Anticommutation bounds for the Ising–Dzyaloshinskii–Moriya model on a strip of 4 edge-sharing triangles

With Pauli matrices X, Y, Z on 6 sites, H is the sum of
−2ZᵢZⱼ + XᵢYⱼ − YᵢXⱼ on i–j = 1–2, 1–3, 2–3, 2–4, 3–4, 3–5, 4–5, 4–6, 5–6
Bound its lowest eigenvalue E₀.

Bounds, including those on the stars' eigenvalues, are rounded outwards (lower ones down, upper ones up). Percentages come from the printed bounds.

The 27 terms alone give E₀ ≥ −9×2 − 18×1 = −36. If strings P anticommute in pairs, (Σ cP)² = Σ c². Split H into such groups, and add up their minima:
  −2Z₁Z₂ + X₂Y₃ − Y₂X₄ ≥ −√6
  X₁Y₂ − Y₁X₃ − 2Z₂Z₃ ≥ −√6
  −Y₁X₂ − 2Z₁Z₃ − Y₂X₃ ≥ −√6
  X₁Y₃ + X₃Y₄ − 2Z₃Z₅ ≥ −√6
  −2Z₂Z₄ − Y₃X₄ − Y₄X₆ ≥ −√6
  X₂Y₄ − 2Z₃Z₄ + X₄Y₆ ≥ −√6
  X₃Y₅ − 2Z₄Z₅ + X₅Y₆ ≥ −√6
  −Y₃X₅ + X₄Y₅ − 2Z₅Z₆ ≥ −√6
  −Y₄X₅ − 2Z₄Z₆ − Y₅X₆ ≥ −√6
So E₀ ≥ −9×√6 ≥ −22.046.

Or split H into stars, each with half of each of one site's bonds. Their lowest eigenvalues are at least −2.001 for {1,6}, −3.001 for {2,5} and −4.001 for {3,4}, so E₀ ≥ −18.006.

From above, take a stabilizer state with Z₁Z₂ = Z₁Z₃ = Z₂Z₄ = Z₃Z₅ = Z₄Z₆ = +1. Then Z₂Z₃ = Z₁Z₂·Z₁Z₃ = +1, Z₃Z₄ = Z₁Z₂·Z₁Z₃·Z₂Z₄ = +1, Z₄Z₅ = Z₁Z₂·Z₁Z₃·Z₂Z₄·Z₃Z₅ = +1 and Z₅Z₆ = Z₁Z₂·Z₁Z₃·Z₂Z₄·Z₃Z₅·Z₄Z₆ = +1. The other 18 terms average 0, as each anticommutes with one of these (X₁Y₂ with Z₁Z₃, Y₁X₂ with Z₁Z₃, X₁Y₃ with Z₁Z₂, Y₁X₃ with Z₁Z₂, X₂Y₃ with Z₁Z₂, Y₂X₃ with Z₁Z₂, X₂Y₄ with Z₁Z₂, Y₂X₄ with Z₁Z₂, …). So E₀ ≤ −9×2 = −18.

Diagonalization certifies −18.00001 ≤ E₀ ≤ −17.99999. Relative to that upper bound, the groups are 22% off, the stars 0.033% and the stabilizer state <0.001%. A moment bound minimizes ⟨H⟩ requiring only ⟨O†O⟩ ≥ 0, for O in the span of 1 and:
  the 18 single Paulis (75 moments after symmetry): E₀ ≥ −33.823, 88% off
  the 27 terms, knowing only which anticommute (Lovász): E₀ ≥ −21.613, 20% off
  the terms, with their true products (195 moments): E₀ ≥ −18.00001, <0.001% off
  + all strings on a site or bond (608 moments, 0.1 s): E₀ ≥ −18.00001, <0.001% off
  + products of touching terms (862 moments, 0.7 s): E₀ ≥ −18.00001, <0.001% off
  + products of any two terms (1047 moments, 5 s): E₀ ≥ −18.00001, <0.001% off

Uncertified means of each type of term:
term | Lovász | last relaxation | a ground state
ZZ | 0.834 | 1.000 | 1.000
XY | −0.366 | 0.000 | 0.000
YX | 0.366 | 0.000 | 0.000